Moment hierarchy for the spin-1/2 Heisenberg model on a modulated body-centred cubic lattice, J = (1, 1, 0.5, 0.8)

Spins 1/2 sit on an infinite body-centred cubic lattice with a periodic pattern of couplings. Its 3D cell has four sites (A1, A2, B, C), and B(0,0,−1) is B shifted by (0,0,−1) cells. Each cell's 16 bonds form four symmetry classes:
class 1, J₁ = 1: A1–B, A1–B(0,0,−1), A1–B(1,1,0), A2–B, A2–B(1,1,0), A2–B(1,1,1) (making sheets)
class 2, J₂ = 1: A1–C(−1,0,0), A1–C(0,1,0), A1–C(0,1,1), A2–C, A2–C(0,0,1), A2–C(1,1,1) (making sheets)
class 3, J₃ = 0.5: A1–C, A2–C(0,1,1) (making three-site paths)
class 4, J₄ = 0.8: A1–B(0,1,0), A2–B(1,0,0) (making three-site paths)
H = Σ J Sᵢ·Sⱼ counts each bond once, with ħ = 1. Bound the ground-state energy per site, e.

Bounds and proved ranges are rounded outwards (lower ends down, upper ends up), and a tiny safety margin can shift even round values. Gaps and percentages come from the printed numbers.

Let c₁, c₂, c₃, c₄ be the means of ⟨S·S⟩ over each class. Then e = 1.5 c₁ + 1.5 c₂ + 0.25 c₃ + 0.4 c₄. Squares give a first bound. Their four-spin terms cancel by S×S = iS, and an unbonded pair is given its extreme S·S.
Let S be A1's spin, and L₁ the sum over B, B(0,0,−1), B(1,1,0), L₂ the sum over C(−1,0,0), C(0,1,0), C(0,1,1), L₃ the spin of C and L₄ the spin of B(0,1,0). For U = −4.46 S − 0.48 L₁ − 0.5 L₂ − 0.23 L₃ − 0.37 L₄ + iS×(0.95 L₁ + L₂ + 0.47 L₃ + 0.74 L₄) and V = 2.23 + S·(0.95 L₁ + L₂ + 0.47 L₃ + 0.74 L₄),
  0 ≤ U†·U + V² = 19.8916 + 15.1781 S·L₁ + 15.84 S·L₂ + 7.9031 S·L₃ + 12.1064 S·L₄ + 0.907275 L₁² + 1.905 L₁·L₂ + 0.89055 L₁·L₃ + 1.4097 L₁·L₄ + L₂² + 0.935 L₂·L₃ + 1.48 L₂·L₄ + 0.218575 L₃² + 0.6919 L₃·L₄ + 0.5476 L₄².
On average S·L₁ = 3c₁, S·L₂ = 3c₂, S·L₃ = c₃, S·L₄ = c₄, L₁² ≤ 3.75, L₁·L₂ ≤ 2.25, L₁·L₃ ≤ 0.75, L₁·L₄ ≤ 0.75, L₂² ≤ 3.75, L₂·L₃ ≤ 0.75, L₂·L₄ ≤ 0.75, L₃² = 0.75, L₃·L₄ ≤ 0.25 and L₄² = 0.75, so 45.5343 c₁ + 47.52 c₂ + 7.9031 c₃ + 12.1064 c₄ ≥ −35.614175.
Let S be B's spin, and L₁ the sum over A1, A1(0,0,1), A1(−1,−1,0), A2, A2(−1,−1,0), A2(−1,−1,−1) and L₄ the sum over A1(0,−1,0), A2(−1,0,0). For U = −4.73 S − 0.5 L₁ − 0.39 L₄ + iS×(L₁ + 0.78 L₄) and V = 2.37 + S·(L₁ + 0.78 L₄),
  0 ≤ U†·U + V² = 22.396575 + 16.93 S·L₁ + 13.5486 S·L₄ + L₁² + 1.56 L₁·L₄ + 0.6084 L₄².
On average S·L₁ = 6c₁, S·L₄ = 2c₄, L₁² ≤ 12, L₁·L₄ ≤ 3 and L₄² ≤ 2, so 101.58 c₁ + 27.0972 c₄ ≥ −40.293375.
Multiplying by 0.03157 and 0.000617 and adding gives e ≥ −1.14921 + R, with the remainder R = −0.0002 c₁ − 0.00021 c₂ + 0.0005 c₃ + 0.00109 c₄ (rounded away from zero). Since c₁ ≤ 1/4, c₂ ≤ 1/4, c₃ ≥ −3/4 and c₄ ≥ −3/4, R ≥ −0.0013. So e ≥ −1.1506.

Any state bounds e from above. These repeat a unit along the given cell vectors, perhaps with commuting or disjoint gates on top, so that interval arithmetic can evaluate them on the infinite lattice.
optimized unit | repeated by | e ≤
four unentangled spins | (1,0,0) (0,1,0) (0,0,1) | −0.9125 + 10⁻⁶
four spins with 16 commuting gates exp(−iθSᶻSᶻ), one a bond, in local axes | (1,0,0) (0,1,0) (0,0,1) | −1.0380
one 16-site cluster | (1,2,2) (1,2,0) (1,0,0) | −0.9881
one 16-site cluster joined by four 4-site gates | (1,2,1) (1,0,1) (1,0,−1) | −1.0264

The matrix ⟨P†Q⟩ over any list of operators is positive semidefinite in every state. A ground state averaged over symmetries keeps its energy, so entries can be equated under translations and 12 point operations, and many vanish or coincide by spin symmetries and time reversal. Optimizing over the remaining entries, or moments, is a semidefinite program, whose dual certificate is verified in interval arithmetic. Lists are centred on A1, B and C, with 1 included, and reach is the sum of an operator's sites' distances from the centre, in bonds. For example, with A1, B, C(−1,0,0) as sites 0 to 2, the matrix's real part, summed over components, includes
P \ Q | S₀ | S₁ | S₂ | iS₀×S₁ | iS₀×S₂
S₀ | 3/4 | c₁ | c₂ | −c₁ | −c₂
S₁ | c₁ | 3/4 | ⟨S₁·S₂⟩ | c₁ | 0
S₂ | c₂ | ⟨S₁·S₂⟩ | 3/4 | 0 | c₂
iS₀×S₁ | −c₁ | c₁ | 0 | 3/8 − (1/2)c₁ | (1/2)⟨S₁·S₂⟩
iS₀×S₂ | −c₂ | 0 | c₂ | (1/2)⟨S₁·S₂⟩ | 3/8 − (1/2)c₂

rung | operators added (how many at each centre) | moments | e ≥ | relative gap to −1.0380 | uncertified c₁, c₂, c₃, c₄ | seconds
1 | Sᵢ to reach 1 (9+9+9) | 19 | −2.7376 | 164% | −0.750, −0.750, −0.750, −0.750 | <0.1
2 | Sᵢ to reach 2 (35+35+35) | 74 | −2.7376 | 164% | −0.750, −0.750, −0.750, −0.750 | <0.1
3 | Sᵢ·Sⱼ on bonds to reach 1 (8+8+8) | 74 | −1.6987 | 64% | −0.465, −0.465, −0.465, −0.465 | <0.1
4 | Sᵢ×Sⱼ on bonds to reach 1 (8+8+8) | 74 | −1.1562 | 11% | −0.320, −0.324, −0.280, −0.302 | <0.1
5 | rank-2 SᵢSⱼ on bonds to reach 1 (8+8+8) | 74 | −1.1562 | 11% | −0.320, −0.324, −0.280, −0.302 | <0.1
6 | products of spins two steps apart to reach 2 (162+162+162) | 910 | −1.1046 | 6.4% | −0.305, −0.312, −0.259, −0.285 | 0.7
7 | three-spin products to reach 2 (112+112+112) | 910 | −1.1046 | 6.4% | −0.305, −0.312, −0.259, −0.285 | 2
8 | Sᵢ to reach 3 (91+91+91); Sᵢ·Sⱼ on bonds to reach 3 (64+64+64); Sᵢ×Sⱼ on bonds to reach 3 (64+64+64); rank-2 SᵢSⱼ on bonds to reach 3 (64+64+64) | 4028 | −1.0816 | 4.2% | −0.299, −0.305, −0.255, −0.280 | 29
Rank 2 is the symmetric traceless part of the tensor product, and pairs two steps apart get all three products. Three-spin products live on connected triples, as Sᵢ(Sⱼ·Sₖ) and Sᵢ·(Sⱼ×Sₖ). The levels of an eight-arm star require 6c₁ + 2c₄ ≥ −2.5, but rungs 1, 2, 3, 4 and 5 have −6.000, −6.000, −3.720, −2.524 and −2.524. Rung 6 has −2.400. Here and below, a list inherits the bound of any list that it contains, where that is higher than its own solve gave.

Starting from rung 7's −1.1046, each group of operators is either dropped or extended by one shell, and the extensions' gains were used to choose rung 8:
operators | e ≥ if dropped | next reach (how many) | moments | e ≥ if extended
Sᵢ | −1.1046 | 3 (91+91+91) | 2833 | −1.0865
Sᵢ·Sⱼ on bonds | −1.1046 | 3 (64+64+64) | 1735 | −1.1046
Sᵢ×Sⱼ on bonds | −1.1046 | 3 (64+64+64) | 2468 | −1.0884
rank-2 SᵢSⱼ on bonds | −1.1046 | 3 (64+64+64) | 3165 | −1.1046
products of spins two steps apart | −1.1460 | not run | – | –
three-spin products | −1.1046 | 3 (336+336+336) | 3165 | −1.0889
Dropping products of spins two steps apart costs most, 0.0414 or 62% of that rung's gap. Of the extensions that were run, that of Sᵢ gains most, 0.0181 or 27% of that rung's gap. Adding Sᵢ·Sⱼ on bonds gained 1.0389 at first, but none of that is lost by dropping them now.

Rung 8 raises the −1.1506 worked out above to −1.0816, with a separate certificate that isn't printed. So −1.0816 ≤ e ≤ −1.0380, which is 0.1255 to 0.1691 below the unentangled state's −0.9125. Quantum Monte Carlo on 864 sites at temperature 1/40 gives an uncertified −1.0563 ± 0.0002, 58% of the way from the lower bound to the upper. Minimizing and maximizing a mean under rung 7 and e ≤ −1.0380 bounds it too.
symmetry-averaged mean | rung 8, uncertified | best trial state | proved range
c₁ | −0.299 | −0.287 | −0.329 to −0.231
c₂ | −0.305 | −0.291 | −0.330 to −0.245
c₃ | −0.255 | −0.250 | not run
c₄ | −0.280 | −0.270 | −0.417 to −0.113
S·S on A1–A2 (2 steps) | 0.228 | not run | ≥ 0.094
S·S on A1–A2(−1,0,0) (2 steps) | 0.232 | not run | ≥ 0.115
S·S on A1–B(1,0,0) (3 steps) | −0.218 | not run | −0.372 to 0.108
S·S on A1–B(−1,0,0) (3 steps) | −0.222 | not run | not run
S·S on A1–A1(1,0,1) (4 steps) | 0.231 | not run | not run

At other values of J₃, rung 7 and a state with commuting gates, its repeating unit and angles chosen afresh for each row, give these bounds, beside the rung's uncertified means:
J₃ | e ≥ | e ≤ | relative gap | c₁ | c₂ | c₃ | c₄ | S·S on A1–A2
−0.1 | −1.0364 | −0.9698 | 6.9% | −0.30 | −0.32 | −0.19 | −0.28 | 0.21
0.1 | −1.0569 | −0.9911 | 6.6% | −0.30 | −0.32 | −0.22 | −0.28 | 0.22
0.3 | −1.0798 | −1.0138 | 6.5% | −0.30 | −0.32 | −0.24 | −0.28 | 0.23
0.7 | −1.1314 | −1.0637 | 6.4% | −0.31 | −0.31 | −0.28 | −0.28 | 0.23
0.9 | −1.1599 | −1.0907 | 6.3% | −0.31 | −0.30 | −0.29 | −0.29 | 0.24
1.3 | −1.2216 | −1.1487 | 6.3% | −0.31 | −0.29 | −0.32 | −0.28 | 0.24